A relativistic kinetic energy with a linear-plus-quadratic potential in two dimensions

(a) A particle in two dimensions has H = √(p² + M²) + V with M = 0 and V = r²/2 − r/4 (ħ = c = 1). Enclose its lowest energy E₀.
(b) As in (a), with M = 1.
(c) As in (a), with M = 2.

Bounds are rounded outwards (lower ones down, upper ones up). Gaps and percentages come from the rounded numbers as printed.

(a) As e^(−t|p|) preserves positivity, Barta's |p| ≥ (|p|φ)/φ holds for φ > 0. On the Poisson kernel b(b² + r²)^(−3/2), and on its integral over b, |p| acts as −∂/∂b.

φ = (1 + r²)^(−1/2) gives |p| ≥ 1/(1 + r²). With U = V + 1/(1 + r²),
  (r² + 1)(U − 63/88) = r⁴/2 − r³/4 − 19r²/88 − r/4 + 25/88 = (r − 5/6)²(r²/2 + 7r/12 + 9/22) + 127r/4752 ≥ 0
so E₀ ≥ 63/88 > 0.715.

φ = (9/4 + r²)^(−3/2) gives |p| ≥ (3 − 2r²/3)/(9/4 + r²). With U = V + (3 − 2r²/3)/(9/4 + r²),
  (4r² + 9)(U − 19/20) = 2r⁴ − r³ − 59r²/30 − 9r/4 + 69/20 = r(r − 1)²(2r + 3) + (61/30)(r − 315/244)² + 597/9760 ≥ 0
so E₀ ≥ 19/20 = 0.95.

Upper bound. The state ψ = e^(−a²r²/2) has ⟨H⟩ = √π·a/2 + 1/(2a²) − √π/(8a). That is least near a = 0.961, and a = 1 gives E₀ ≤ √π/2 + 1/2 − √π/8 = 1/2 + 3√π/8 < 1.165.

So 0.950 ≤ E₀ ≤ 1.165, a gap of 18% of the height above M + min V (1.19). Numerically (uncertified) E₀ ≈ 1.1596. On the same scale the lower bounds 0.715 and 0.950 miss it by 37% and 18%, and the upper by 0.45%.

(b) By Cauchy–Schwarz, √(p² + M²) ≥ k|p| + M√(1 − k²) for 0 ≤ k ≤ 1.

φ = (1 + r²)^(−1/2) gives |p| ≥ 1/(1 + r²). With k = 3/5 and U = V + (3/5)(1/(1 + r²)),
  (r² + 1)(U − 7/15) = r⁴/2 − r³/4 + r²/30 − r/4 + 2/15 = (r − 3/5)²(r²/2 + 7r/20 + 619/3450) + (54/575)(r − 77/90)² ≥ 0
so E₀ ≥ 7/15 + 4/5 = 19/15 > 1.266.

φ = (9/4 + r²)^(−3/2) gives |p| ≥ (3 − 2r²/3)/(9/4 + r²). With k = 3/5 and U = V + (3/5)((3 − 2r²/3)/(9/4 + r²)),
  (4r² + 9)(U − 13/20) = 2r⁴ − r³ + 3r²/10 − 9r/4 + 27/20 = (r − 3/4)²(2r² + 2r + 21/10) + (3/40)(r − 3/2)² ≥ 0
so E₀ ≥ 13/20 + 4/5 = 29/20 = 1.45.

Upper bound. The state ψ = e^(−a²r²/2) has ⟨H⟩ ≤ √(a² + 1) + 1/(2a²) − √π/(8a), by concavity of the root. That is least near a = 1.03, and a = 1 gives E₀ ≤ √2 + 1/2 − √π/8 < 1.693.

So 1.450 ≤ E₀ ≤ 1.693, a gap of 36% of the height above M + min V (0.683). Numerically (uncertified) E₀ ≈ 1.6522. On the same scale the lower bounds 1.266 and 1.450 miss it by 57% and 30%, and the upper by 6.0%.

(c) φ = (1/4 + r²)^(−1/2) gives |p| ≥ (1/2)/(1/4 + r²). With k = 5/13 and U = V + (5/13)((1/2)/(1/4 + r²)),
  (4r² + 1)(U − 5/16) = 2r⁴ − r³ − 3r²/4 − r/4 + 95/208 = r(r − 3/4)²(2r + 2) + (9/8)(r − 11/18)² + 137/3744 ≥ 0
so E₀ ≥ 5/16 + 24/13 = 449/208 > 2.158.

φ = (16/9 + r²)^(−3/2) gives |p| ≥ (8/3 − 3r²/4)/(16/9 + r²). With k = 5/13 and U = V + (5/13)((8/3 − 3r²/4)/(16/9 + r²)),
  (9r² + 16)(U − 9/20) = 9r⁴/2 − 9r³/4 + 88r²/65 − 4r + 132/65 = (r − 2/3)²(9r²/2 + 15r/4 + 283/65) + 9r/65 + 56/585 ≥ 0
so E₀ ≥ 9/20 + 24/13 = 597/260 > 2.296.

Upper bound. The state ψ = e^(−a²r²/2) has ⟨H⟩ ≤ √(a² + 4) + 1/(2a²) − √π/(8a), by concavity of the root. That is least near a = 1.15, and a = 6/5 gives E₀ ≤ 2√34/5 + 25/72 − 5√π/48 < 2.495.

So 2.296 ≤ E₀ ≤ 2.495, a gap of 39% of the height above M + min V (0.508). Numerically (uncertified) E₀ ≈ 2.4769. On the same scale the lower bounds 2.158 and 2.296 miss it by 63% and 36%, and the upper by 3.6%.